A lower bound from overlapping impurity models for a pentagonal antiprism in the Hubbard model

The 10 sites have one orbital each, and the 20 bonds are 1–2–…–10, 1–3, 1–9, 1–10, 2–4, 2–10, 3–5, 4–6, 5–7, 6–8, 7–9 and 8–10. The Hamiltonian is H = −t Σ hᵢⱼ + U Σ nᵢ↑nᵢ↓, where hᵢⱼ = Σσ (c†ᵢσ cⱼσ + h.c.) hops along a bond. Here t = 1 and U = 1, so energies are in units of t.

We bound E₀, the lowest energy of this finite lattice model with nine electrons, by writing H as small impurity models plus free electrons.

Bounds are rounded outwards (lower ones down, upper ones up). Gaps and their percentages come from the printed numbers.

The one-electron levels are −4, −2.236 (twice), 0, 1 (four times) and 2.236 (twice), so nine free electrons leave an open shell, with one in the four orbitals at 1. The best determinant found gives −13.959 and a Lanczos vector of spin 1/2 over 52,920 determinants gives E₀ ≤ −14.080. The difference, 0.121, serves as the correlation energy.

Let P be the spin-summed density matrix of free electrons at a temperature τ. For τ = 0.5, the best of seven tried for single sites, the chemical potential is 0.32 and the occupations, each rounded from its full value, are over 1.99, 1.99 (×2), 1.31, 0.41 (×4) and 0.04 (×2). In P, site i is tied to just one other orbital, its bath fᵢ ∝ Σ Pᵢⱼcⱼ over j ≠ i. Since n↑n↓ = 0.5(n − 1)² + 0.5(n − 1), we take from H, for each site, the two-orbital piece 0.5(nᵢ − 1)² − vΣσ(c†ᵢσfᵢσ + h.c.) + a(nᵢ − 1) + b(Σσ f†ᵢσfᵢσ − 1), with fᵢ normalized. What remains has no interaction, and the lowest energies of all the parts add up to a lower bound, although the fᵢ overlap. A piece's lowest energy is taken over all electron numbers. Below, fᵢ is row i of 100P, rounded and without its smallest entries, for the first of the equivalent sites; v, a and b are tuned; and the slack is the piece's mean in the symmetry-averaged trial state less its bound.

sites | fᵢ ∝ | v | a | b | energy ≥ | slack
1, 2, 3, 4, 5, 6, 7, 8, 9, 10 | 41c₃ + 41c₉ + 35c₂ + 35c₁₀ − 17c₆ − 9c₄ − 9c₈ − 3c₅ − 3c₇ | 0.46 | −0.26 | −0.5 | −0.7211 | 0.052

The 10 pieces add up to at least −7.211. H's one-body matrix less theirs has eigenvalues e = −1.471, 0.246 (twice), 0.870, 0.882 (four times) and 2.090 (twice), and the remainder is Σ e(n − 1) over those orbitals, plus (U/2)(9 − 10) = −0.5. With 9 electrons Σ e(n − 1) is at least −6.935, so E₀ ≥ −0.5 − 6.935 − 7.211 = −14.646. The 10 pieces' slacks add up to 0.520, which is 92% of the 0.566 between this and the upper bound.

With P unrounded, τ sets how far the baths reach. A piece can also be a bond with its baths (orthogonalized to it and each other), any one-body terms and tuned shares of U. Each bound is found and verified in about 0.05 s for sites and 0.2 s for bonds, and gaps are shares of the correlation energy.

τ | neighbours' share of Σ Pᵢⱼ², i ≠ j | E₀ ≥ from 10 sites | gap | E₀ ≥ from 20 bonds | gap
0.1 | 83% | −14.704 | 516% | −14.361 | 232%
0.2 | 84% | −14.681 | 497% | −14.374 | 243%
0.3 | 88% | −14.628 | 453% | −14.409 | 272%
0.5 | 92% | −14.620 | 446% | −14.429 | 288%
0.7 | 95% | −14.677 | 493% | −14.420 | 281%
1 | 97% | −14.727 | 535% | −14.472 | 324%
2 | 99.6% | −14.817 | 609% | −14.558 | 395%

At τ = 0.1, the 40 connected triples with their baths (up to six orbitals, 15 s) give E₀ ≥ −14.285, a gap of 169%. Without baths, the bounds and gaps are −15.945 (1541%) for sites, −15.752 (1382%) for bonds, −15.499 (1173%) for triples and −15.280 (992%) for connected sets of four. At best, −14.285 ≤ E₀ ≤ −14.080. At other U, the best of those temperatures give:

U | best determinant | E₀ ≤ | τ | E₀ ≥ from sites | gap | τ | E₀ ≥ from bonds | gap
0.5 | −14.9480 | −14.9786 | 0.1 | −15.1930 | 701% | 0.1 | −15.1201 | 462%
2 | −12.008 | −12.480 | 0.7 | −13.527 | 222% | 0.1 | −13.140 | 140%
4 | −8.656 | −10.000 | 0.7 | −12.103 | 156% | 0.7 | −11.428 | 106%
8 | −5.571 | −7.244 | 2 | −10.826 | 214% | 2 | −9.655 | 144%